Effective mass along ∇x from the ground state's density, in a body-centred cubic lattice with space group I4₁32

In the infinite continuum, H = −∇² + (∇²√ρ)/√ρ has ground state √ρ, where

ρ = 1 − 0.1 C₁ + 0.15 C₂
C₁ = sin(x + y) + sin(x − y) + cyclic
C₂ = sin 3x cos y − cos 3x sin z + cyclic

For small k along ∇x the lowest band is φ|k|². Bound φ = m/m*, which is also a mean-field condensate's superfluid fraction at this density. “+ cyclic” adds the two images, under x → y → z → x, of all the terms before it in its sum.

Bounds are rounded outwards (lower ones down, upper ones up). Percentages come from the printed numbers.

For periodic u, the state √ρ exp(iκ(x + u)) has energy κ²J, where J = ⟨ρ|∇(x + u)|²⟩ is a mean over the cell. The best u is exact to order κ², so φ = min J. Subdividing the cell proves 0.45 ≤ ρ ≤ 1.55, so φ ≥ 0.45. By Cauchy–Schwarz, any conserved current also gives a lower bound. A uniform one gives φ ≥ 1/⟨1/ρ⟩ ≥ 0.92, and straight streamlines (Leggett) the mean of each line's harmonic mean, φ ≥ 0.95. At fixed x, ρ averages to 1, so no u(x) improves on φ ≤ 1.

Any u has a residual r = ∇·ρ∇(x + u), and correcting it would lower J by exactly ⟨r (−∇·ρ∇)⁻¹ r⟩. Replacing ρ there by its extremes puts the minimum between J − R/0.45 and J − R/1.55, where R = ⟨r (−∇²)⁻¹ r⟩. These 24 waves are needed, with −∇²f = tf:

wave | t | mean square
f₁ = cos x cos y − sin x sin z | 2 | 1/2
f₂ = cos 3x cos y + sin 3x sin z | 10 | 1/2
f₃ = cos x cos 3y + sin x sin 3z | 10 | 1/2
f₄ = cos 2x cos y sin z | 6 | 1/8
f₅ = cos x sin 2y cos z − sin x sin y sin 2z | 6 | 1/4
f₆ = sin 2x cos 2y + sin 2x cos 2z | 8 | 1/2
f₇ = cos 3y sin z + cos y sin 3z | 10 | 1/2
f₈ = cos 3x sin 2y cos z + sin 3x sin y sin 2z | 14 | 1/4
f₉ = cos 2x cos 3y sin z − cos 2x cos y sin 3z | 14 | 1/4
f₁₀ = sin x sin 3y sin 2z + cos x sin 2y cos 3z | 14 | 1/4
f₁₁ = sin 4x | 16 | 1/2
f₁₂ = cos x sin 4y cos z + sin x sin y sin 4z | 18 | 1/4
f₁₃ = sin 4x cos 2y − sin 4x cos 2z | 20 | 1/2
f₁₄ = sin 2x cos 4y − sin 2x cos 4z | 20 | 1/2
f₁₅ = sin 3x sin 3y sin 2z − cos 3x sin 2y cos 3z | 22 | 1/4
f₁₆ = cos 2x cos 3y sin 3z | 22 | 1/8
f₁₇ = cos 4x cos 3y sin z + cos 4x cos y sin 3z | 26 | 1/4
f₁₈ = cos 3x sin 4y cos z − sin 3x sin y sin 4z | 26 | 1/4
f₁₉ = cos x sin 4y cos 3z − sin x sin 3y sin 4z | 26 | 1/4
f₂₀ = sin 4x cos 4y + sin 4x cos 4z | 32 | 1/2
f₂₁ = cos 6x cos y sin z | 38 | 1/8
f₂₂ = cos x sin 6y cos z − sin x sin y sin 6z | 38 | 1/4
f₂₃ = sin 6x cos 2y + sin 6x cos 2z | 40 | 1/2
f₂₄ = sin 2x cos 6y + sin 2x cos 6z | 40 | 1/2

∇x·∇C₁ = 2 f₁ and ∇x·∇C₂ = 3 f₂ − f₃. So u = 0 has r = −0.2 f₁ + 0.45 f₂ − 0.15 f₃ and R = 0.2²×(1/2)/2 + 0.45²×(1/2)/10 + 0.15²×(1/2)/10 ≈ 0.02125, giving 0.952 ≤ φ ≤ 0.987. Next vary u in f₁, f₂ and f₃.

−∇·(C₁∇f₁) = 6 f₄ + 3 f₅ + 2 f₆
−∇·(C₂∇f₁) = f₄ − (1/2) f₅ + (1/2) f₇ − (3/2) f₉ − (3/2) f₁₀ + 2 f₁₁ + (5/2) f₁₂ + (3/2) f₁₃ − (3/2) f₁₄
−∇·(C₁∇f₂) = 14 f₄ − 4 f₆ + 11 f₈ + 12 f₁₁ + 7 f₁₃
−∇·(C₂∇f₂) = f₆ + (7/2) f₈ − (7/2) f₉ − (5/2) f₁₃ + (5/2) f₁₄ + (11/2) f₁₅ + (13/2) f₁₇ + (13/2) f₁₈ − 4 f₂₀ − 19 f₂₁ + 5 f₂₃
−∇·(C₁∇f₃) = −7 f₅ + 4 f₆ + 9 f₇ + 11 f₉ + 13 f₁₂ + 7 f₁₄
−∇·(C₂∇f₃) = f₆ − (7/2) f₉ + (7/2) f₁₀ + (5/2) f₁₃ + (5/2) f₁₄ + 11 f₁₆ − (13/2) f₁₇ − (13/2) f₁₉ + 4 f₂₀ + (19/2) f₂₂ − 5 f₂₄

With coefficients c₁, c₂ and c₃, J = 1 + 0.2 c₁ − 0.45 c₂ + 0.15 c₃ + c₁² + 5 c₂² + 5 c₃². Near its minimum, u = −0.1 f₁ + 0.04 f₂ − 0.01 f₃ has J ≈ 0.97900 and
r = 0.05 f₂ − 0.05 f₃ + 0.011 f₄ − 0.0305 f₅ − 0.0445 f₆ − 0.0015 f₇ + 0.023 f₈ − 0.01775 f₉ − 0.01725 f₁₀ + 0.078 f₁₁ + 0.0245 f₁₂ + 0.06925 f₁₃ − 0.04075 f₁₄ − 0.033 f₁₅ + 0.0165 f₁₆ − 0.04875 f₁₇ − 0.039 f₁₈ − 0.00975 f₁₉ + 0.03 f₂₀ + 0.114 f₂₁ + 0.01425 f₂₂ − 0.03 f₂₃ − 0.0075 f₂₄.
Then R ≈ 0.000918 (its largest parts being 21% from f₁₁, 14% from f₂ and 14% from f₃), so 0.9769 ≤ φ ≤ 0.9785. The best u has the symmetry of ∇x·∇ρ, and all such waves up to a cutoff give:

symmetrized waves in u | J ≤ | φ ≥ | φ ≤ | width/(1 − φ) | time
8 with t ≤ 10 | 0.97857 | 0.97717 | 0.97816 | 4.5% | 0.8 ms
20 with t ≤ 18 | 0.97830 | 0.97745 | 0.97806 | 2.8% | 0.9 ms
44 with t ≤ 30 | 0.97802 | 0.97773 | 0.97794 | 0.95% | 6 ms
107 with t ≤ 54 | 0.9778734 | 0.9778623 | 0.9778702 | 0.036% | 2 ms
241 with t ≤ 94 | 0.97786790 | 0.97786706 | 0.97786766 | 0.0027% | 13 ms

So 1.02263326 ≤ m*/m ≤ 1.02263390. Second order in ρ − 1 gives 1 − 0.02125, which is provably too high, by about 4.0% of 1 − φ.

Changing the modulation gives:

ρ | second order | certified φ
1 − 0.05 C₁ + 0.075 C₂ | 0.9947 | [0.9946, 0.9947]
1 + 0.15 C₂ | 0.9888 | [0.9885, 0.9886]
1 − 0.1 C₁ | 0.9900 | [0.9898, 0.9899]